Ground-state energy of a 3:1 mixture of point ions with Z = 1 and 3 in 2 dimensions

Classical point ions of the species P and Q, with charges Z = 1 and 3, fill a plane in the proportions 3:1. The pair energy is Z_i Z_j/r. A rigid background of charge density −1 neutralizes them, so a formula unit takes the area 6. Bound E₀, the infimum of the energy per formula unit P₃Q over all periodic arrangements, with any cell.

Bounds are rounded outwards (lower ones down, upper ones up). Gaps and other differences come from the printed bounds.

Write 1/r = ∫ exp(−τr²) dτ/√(πτ). Each Gaussian is nonnegative and so is its transform, so it contributes at least the larger of 0 and ½[6π/τ − 12], from the mean density and ΣZ² = 12, before the background removes the first term. They cross at τ = (1/2)π. Integrating gives Onsager's smearing bound, E₀ ≥ −2 × 12 × √(1/2) ≥ −16.971.

Neutral crystals can coexist as thick slabs, and their energies add. The table gives Ewald energies per particle. It has the pure crystals and the best compounds tried (overall or for this composition), whose free parameters are tuned within a range.
formula | structure type | if unmixed | change | value, at most
P | triangular | – | – | −1.960515
Q | triangular | – | – | −10.187138
PQ | checkerboard | −6.073827 | −0.013 | −6.086988
PQ | alternating rows (b/a = 1.3) | −6.073827 | −0.00028 | −6.074107
PQ₂ | double rows (b/a = 3.83) | −7.444930 | −0.0080 | −7.452925
P₂Q | double rows (b/a = 2.7) | −4.702723 | −0.019 | −4.721784
P₂Q | centred honeycomb | −4.702723 | −0.0097 | −4.712446
P₃Q | centred kagome | −4.017171 | 0.015 | −4.001886
P₄Q | squares in squares | −3.605840 | −0.015 | −3.620884
The lowest combination with the right composition is (1/2) P₂Q + (1/2) P₄Q, with E ≤ −16.1348. Here P₂Q is c2mm with a = 1.923 and b/a = 2.703, P at (0, 0.295), Q at (0, 0). Here P₄Q is p4mm with a = 2.646, Q at (0, 0), P at (0.218, 1/2).

More generally, replace each pair energy by a smooth h_ij(r) that is no larger. If the matrix of Fourier transforms ĥ_ij(k) is positive semidefinite, the sum of h over all pairs and self-pairs is a sum of squares over k, so keeping k = 0 alone gives E₀ ≥ [Σ n_i n_j ∫(h_ij − v_ij)/6 − Σ n_i h_ii(0)]/2, where n = 3, 1 and v_ij is the true pair energy. A semidefinite program takes h_ij as a Gaussian-smoothed pair energy plus a polynomial in r² times a Gaussian, and interval arithmetic verifies it. Its dual is the relaxed optimum, a set of neighbour shells (uncertified, and counted only above 0.02 neighbours) that no crystal need have. The table has the nearest shell of each kind of pair. Gaps are relative to the size of the upper bound.
method | P around P | Q around P | Q around Q | lower bound | gap | seconds (per Gaussian width)
Gaussians | – | – | – | −16.971 | 5.2% | –
degree 3 | 3.03 at 1.12 | 3.12 at 1.52 | – | −16.1949 | 0.37% | 0.6
degree 7 | 2.72 at 1.11 | 2.65 at 1.46 | 0.2 at 1.90 | −16.1544 | 0.12% | 0.8
degree 15 | 2.73 at 1.12 | 2.62 at 1.46 | 0.12 at 1.86 | −16.1523 | 0.11% | 1.5
degree 25 | 2.73 at 1.12 | 2.62 at 1.46 | 0.11 at 1.86 | −16.1523 | 0.11% | 3.3
So −16.1523 ≤ E₀ ≤ −16.1348. For comparison, P₂Q has 2 P around P at 1.07, 2 Q around P at 1.44 and 2 Q around Q at 1.92; P₄Q has 2 P around P at 1.06, 2 Q around P at 1.44 and 4 Q around Q at 2.65.

Do the species mix? For one species with Z = 1 at density 1, the same method proves an energy ε of at least −1.9605158 per particle. By scaling, a fully separated state, whatever its crystals, has E ≥ Σ n Z^(3/2) ε ≥ −16.0687, and the pure crystals above give E ≤ −16.0686. The combination above is lower, so mixing saves between 0.0661 and 0.0837 per formula unit.